Euler–Rayleigh sums for a confined well in five dimensions

(a) A particle in five dimensions is kept in r < 1, with ∂ψ/∂n = −4ψ at r = 1. It has H = p² − λv, with ħ = 1 and v = 1/r + 3. Enclose the coupling λ₁ above which it has a negative level. Also bound the next such coupling λ₂ with the same symmetry.
(b) Enclose the coupling λ₁ above which it has a negative level with angular momentum ℓ = 1. The rest is as in (a).

Bounds are rounded outwards (lower ones down, upper ones up). Gaps and percentages come from the rounded numbers as printed.

(a) The lowest state f is radial. Here ∇²f = f″ + 4f′/r, with weight r⁴. The wall sets f′(1) = −4f(1). The regular solution of −∇²f = λvf is Σ(−λ)ᵏfₖ, with f₀ = 1, and each rⁿ in vfₖ puts rⁿ⁺²/((n + 2)(n + 5)) into fₖ₊₁. With cₖ = fₖ(1) + fₖ′(1)/4, Σ(−λ)ᵏcₖ is entire of order ½ and equals Π(1 − λ/λⱼ). Newton's identities give sₖ = Σλⱼ⁻ᵏ, and sₖ^(−1/k) < λ₁ < sₖ₋₁/sₖ.

Order 1:
  f₁ = r/4 + 3r²/10
  c₁ = 5/16 + 9/20 = 61/80
  s₁ = c₁ = 61/80
so λ₁ ≥ 1.31.

Order 2:
  f₂ = r²/40 + 7r³/120 + 9r⁴/280
  c₂ = 3/80 + 49/480 + 9/140 = 137/672
  s₂ = c₁s₁ − 2c₂ = 3721/6400 − 137/336 = 23341/134400
so λ₁ ≥ 2.39 and λ₁ ≤ 4.4.

Order 3:
  f₃ = r³/720 + r⁴/210 + 29r⁵/5600 + r⁶/560
  c₃ = 7/2880 + 1/105 + 261/22400 + 1/224 = 5659/201600
  s₃ = c₁s₂ − c₂s₁ + 3c₃ = 1423801/10752000 − 8357/53760 + 5659/67200 = 657841/10752000
so λ₁ ≥ 2.537 and λ₁ ≤ 2.839.

So 2.537 ≤ λ₁ ≤ 2.839, a gap of 12% of λ₁ itself. Numerically (uncertified) λ₁ ≈ 2.5699. On the same scale the lower bounds 1.310, 2.390 and 2.537 miss it by 49%, 7.0% and 1.3%, and the upper bounds 4.400 and 2.839 by 71% and 10%.

Removing the first term from s₂, which works best, gives λ₂ ≥ (23341/134400 − 1/2.839²)^(−1/2) ≥ 4.4, against about 8.00 (uncertified).

(b) Writing ψ = rYf(r), with Y a spherical harmonic, makes f a radial function in 7 dimensions, with ∇²f = f″ + 6f′/r and weight r⁶. The wall sets f′(1) = −5f(1). The regular solution of −∇²f = λvf is Σ(−λ)ᵏfₖ, with f₀ = 1, and each rⁿ in vfₖ puts rⁿ⁺²/((n + 2)(n + 7)) into fₖ₊₁. With cₖ = fₖ(1) + fₖ′(1)/5, Σ(−λ)ᵏcₖ is entire of order ½ and equals Π(1 − λ/λⱼ).

Order 1:
  f₁ = r/6 + 3r²/14
  c₁ = 1/5 + 3/10 = 1/2
  s₁ = c₁ = 1/2
so λ₁ ≥ 2.

Order 2:
  f₂ = r²/84 + 5r³/168 + r⁴/56
  c₂ = 1/60 + 1/21 + 9/280 = 27/280
  s₂ = c₁s₁ − 2c₂ = 1/4 − 27/140 = 2/35
so λ₁ ≥ 4.18 and λ₁ ≤ 8.75.

Order 3:
  f₃ = r³/2016 + 11r⁴/6048 + 3r⁵/1400 + r⁶/1232
  c₃ = 1/1260 + 11/3360 + 3/700 + 1/560 = 73/7200
  s₃ = c₁s₂ − c₂s₁ + 3c₃ = 1/35 − 27/560 + 73/2400 = 181/16800
so λ₁ ≥ 4.527 and λ₁ ≤ 5.304.

Order 4:
  f₄ = r⁴/72576 + r⁵/15120 + 383r⁶/3326400 + 223r⁷/2587200 + 3r⁸/128128
  c₄ = 1/40320 + 1/7560 + 383/1512000 + 223/1078000 + 3/49280 = 1579/2328480
  s₄ = c₁s₃ − c₂s₂ + c₃s₁ − 4c₄ = 181/33600 − 27/4900 + 73/14400 − 1579/582120 = 743/332640
so λ₁ ≥ 4.599 and λ₁ ≤ 4.824.

So 4.599 ≤ λ₁ ≤ 4.824, a gap of 4.9% of λ₁ itself. Numerically (uncertified) λ₁ ≈ 4.6259. On the same scale the lower bounds 2.000, 4.180, 4.527 and 4.599 miss it by 57%, 9.6%, 2.1% and 0.58%, and the upper bounds 8.750, 5.304 and 4.824 by 89%, 15% and 4.3%.

Removing the first term from s₂, which works best, gives λ₂ ≥ (2/35 − 1/4.824²)^(−1/2) ≥ 8.4, against about 12.2 (uncertified).